An electron in an orthorhombic nanocrystal with 10 facets

In nm, the crystal is cut out by z ≤ 1, x + y ≤ 3 and y + z ≤ 2, with their images under all sign changes. Bound the lowest eigenvalue λ of the continuum −∇² with hard walls, and the confinement energy 38.1λ/m meV for an effective mass of m = 0.25 electron masses.

Bounds are rounded outwards (lower ones down, upper ones up). Gaps, percentages and energies in meV come from the printed bounds.

facet | copies | corners | area | distance from (0, 0, 0) | copies×area/distance
z = 1 | 2 | (−2, −1, 1), (2, −1, 1), (3, 0, 1), (2, 1, 1), (−2, 1, 1), (−3, 0, 1) | 10 | 1 | 20
x + y = 3 | 4 | (3, 0, −1), (2, 1, −1), (1, 2, 0), (2, 1, 1), (3, 0, 1) | 3√2 | 3√2/2 | 8
y + z = 2 | 4 | (−1, 2, 0), (−2, 1, 1), (2, 1, 1), (1, 2, 0) | 3√2 | √2 | 12

The volume is 20/3 + 12 + 8 = 80/3, and a ball of that volume has a lower level (Faber–Krahn), so λ ≥ 2.873. A trial state that is constant on scaled copies of the surface gives λ ≤ π²Σ(area/distance)/(3×volume) ≈ π²×40.000/(3×26.667), at most 4.935.

The section at height z or −z has the area S = 16 − 4z − 2z² for 0 ≤ z ≤ 1. By Faber–Krahn in the plane it costs at least V = (2.4048255…)²π/S, so the lowest level of −f″ + Vf is a lower bound. With each slab's least V, integrate −f″ + Vf = 3.7f downwards from f(1) = 0:

down to z | largest S | V ≥ | −f′/f
0.95 | 10.40 | 1.74 | 20.0
0.9 | 10.78 | 1.68 | 9.93
0.85 | 11.16 | 1.62 | 6.56
0.8 | 11.52 | 1.57 | 4.86
0.75 | 11.88 | 1.52 | 3.82
0.7 | 12.22 | 1.48 | 3.11
0.65 | 12.56 | 1.44 | 2.60
0.6 | 12.88 | 1.41 | 2.20
0.55 | 13.20 | 1.37 | 1.87
0.5 | 13.50 | 1.34 | 1.60
0.45 | 13.80 | 1.31 | 1.37
0.4 | 14.08 | 1.29 | 1.17
0.35 | 14.36 | 1.26 | 0.992
0.3 | 14.62 | 1.24 | 0.827
0.25 | 14.88 | 1.22 | 0.675
0.2 | 15.12 | 1.20 | 0.532
0.15 | 15.36 | 1.18 | 0.395
0.1 | 15.58 | 1.16 | 0.263
0.05 | 15.795 | 1.15 | 0.133
0 | 16.00 | 1.13 | 0.0043

With no node and f still growing at the middle, λ ≥ 3.7. Among states even under x → −x, y → −y and z → −z, Liu's Crouzeix–Raviart bound (10043 faces) puts the first two levels above 3.77 and 6.69. Given the second, Lehmann–Goerisch turns each Ritz upper bound into a lower one, here with polynomials on 79 tetrahedra:

degree | functions | lower | upper | gap/upper | time
2 | 113 | 3.95 | 4.07 | 2.9% | 20 ms
3 | 370 | 4.0176 | 4.0220 | 0.11% | 40 ms
4 | 866 | 4.01987 | 4.02066 | 0.020% | 80 ms
6 | 2891 | 4.02032 | 4.02044 | 0.0030% | 0.4 s

With 4.02032 ≤ λ ≤ 4.02044, the energy is 612.696 to 612.716 meV, of which Faber–Krahn proves 71% and the slices 92%. The lowest level that is odd under x → −x lies in [5.41186, 5.41273], by the same method, so it is 212.05 to 212.21 meV higher. The lowest level that is odd under y → −y lies in [7.2633, 7.2665], by the same method, so it is 494.21 to 494.72 meV higher. The lowest level that is odd under z → −z lies in [11.624, 11.676], by the same method, so it is 1158.7 to 1166.8 meV higher.